Extinction rate of branching run-and-tumble particles

Each site of an infinite chain is empty (0) or holds a particle (moving right, R, or left, L). Strings of adjacent sites change as follows:
R → 0 and L → 0 at rate 1 each
R0 → 0R and 0L → L0 at rate 1 each
R → L and L → R at rate 0.25 each
R0 → RR and 0L → LL at rate 0.5 each
RL → LR at rate 0.25
0R → LR and L0 → LR at rate 0.25 each
Bound the gap α above the empty state: the supremum of the rates at which the mean particle number decays exponentially from every finite start.

Bounds are rounded outwards (lower ones down, upper ones up). Percentages come from the printed bounds.

Let [w] count the occurrences of a pattern w, with * for any site, and let a prime denote the expected rate of change. Empty sites can be eliminated, as in [R0] = [R] − [RL] − [RR]. Then
[L]′ = −0.75[L] + 0.5[R] − 0.5[LL] − 0.25[LR] − 0.5[RL] − 0.25[RR]
[R]′ = 0.5[L] − 0.75[R] − 0.25[LL] − 0.25[LR] − 0.5[RL] − 0.5[RR]
[LL]′ = 0.5[L] − 4[LL] + 0.25[LR] − 0.25[RL] + 1.5[L*L] + 0.25[L*R] − 0.5[LLL] − 0.25[LLR] − 1.25[LRL] − 0.25[LRR] + 0.75[RLL]
[LR]′ = 0.25[L] + 0.25[R] − 5[LR] + 0.25[RL] + [LLR] + 0.75[LRL] + [LRR] + 0.75[RLR]
[RL]′ = 0.25[LL] − 2.75[RL] + 0.25[RR] + 0.25[L*L] − 0.25[LLL] − 0.25[LRL] + 3[R*L] + 0.25[R*R] − 2.75[RLL] − 0.25[RLR] − 2.75[RRL] − 0.25[RRR]
[RR]′ = 0.5[R] + 0.25[LR] − 0.25[RL] − 4[RR] + 0.25[L*R] − 0.25[LLR] − 0.25[LRR] + 1.5[R*R] − 1.25[RLR] + 0.75[RRL] − 0.5[RRR]

Lower bounds. These equations need not close. It is enough to find a combination F, at least a multiple of the particle number, with F′ ≤ −γF in every finite configuration; then α ≥ γ.
- F = [L] + [R] has F′ = −0.25[L] − 0.25[R] − 0.75[LL] − 0.5[LR] − [RL] − 0.75[RR]. On the configurations R, L, RR, RL, LR, LL, −F′/F is 0.25, 0.25, 0.63, 0.75, 0.50, 0.63. In general −F′ − 0.25F = 0.75[RR] + [RL] + 0.5[LR] + 0.75[LL] ≥ 0, so α ≥ 0.25.
- F = 50[L] + 50[R] − 12[LL] − 7[LR] − 19[RL] − 12[RR] = 36[R] + 38[L] + 7[0R] + 12[0L] + 7[R0] + 2[RR] has F′ = −20.25[L] − 20.25[R] + 5.75[LL] + 4[LR] + 6.5[RL] + 5.75[RR] − 22.75[L*L] − 6[L*R] + 10.75[LLL] − [LLR] + 14.5[LRL] − [LRR] − 57[R*L] − 22.75[R*R] + 43.25[RLL] + 14.5[RLR] + 43.25[RRL] + 10.75[RRR]. On the configurations R, L, RR, RL, LR, LL, −F′/F is 0.41, 0.41, 0.39, 0.42, 0.39, 0.39. In general −F′ − 0.39F = 0.43[RR] + 2.41[RL] + 0.23[LR] + 0.43[LL] + 0.75[0R0] + 0.75[0L0] + 22.75[R0R] + 57[R0L] + 11.25[RRR] + 13[RRL] + 7.5[RLR] + 13[RLL] + 6[L0R] + 22.75[L0L] + 6.25[LRR] + 7.5[LRL] + 6.25[LLR] + 11.25[LLL] ≥ 0, so α ≥ 0.39.

Upper bounds. Ending the process once its particles span more than 2 sites only speeds the decay. The shapes R, L, RR, RL, LR, LL then have the generator G = [[−2,0.25,0.5,0,0.25,0], [0.25,−2,0,0,0.25,0.5], [2,0,−4.25,0.25,0.25,0], [1,1,0.25,−3.25,0.25,0.25], [1,1,0.25,0,−5.5,0.25], [0,2,0,0.25,0.25,−4.25]]. The vector f = (10, 10, 8, 12, 5, 8) has −Gf = (12.25, 12.25, 9.75, 13.75, 3.5, 9.75) ≤ 1.23f, so α ≤ 1.23. Widths 1, 2, 3, 5, 7 with f optimized give 1.75, 1.21, 0.922, 0.671, 0.567 (the last in 2 s).

An F with F′ ≥ −γF likewise gives α ≤ γ. Linear programs over the patterns up to each length, verified in integers, give:
length | α ≥ | α ≤ | seconds
1 | 0.250 | 1.00 | 0.2
2 | 0.401 | 0.750 | 0.2
3 | 0.438 | 0.643 | 0.3
4 | 0.449 | 0.582 | 0.7
5 | 0.453 | 0.543 | 9

So 0.453 ≤ α ≤ 0.543, a width of 17% of the upper bound. Counts of single sites reach 46% of the upper bound.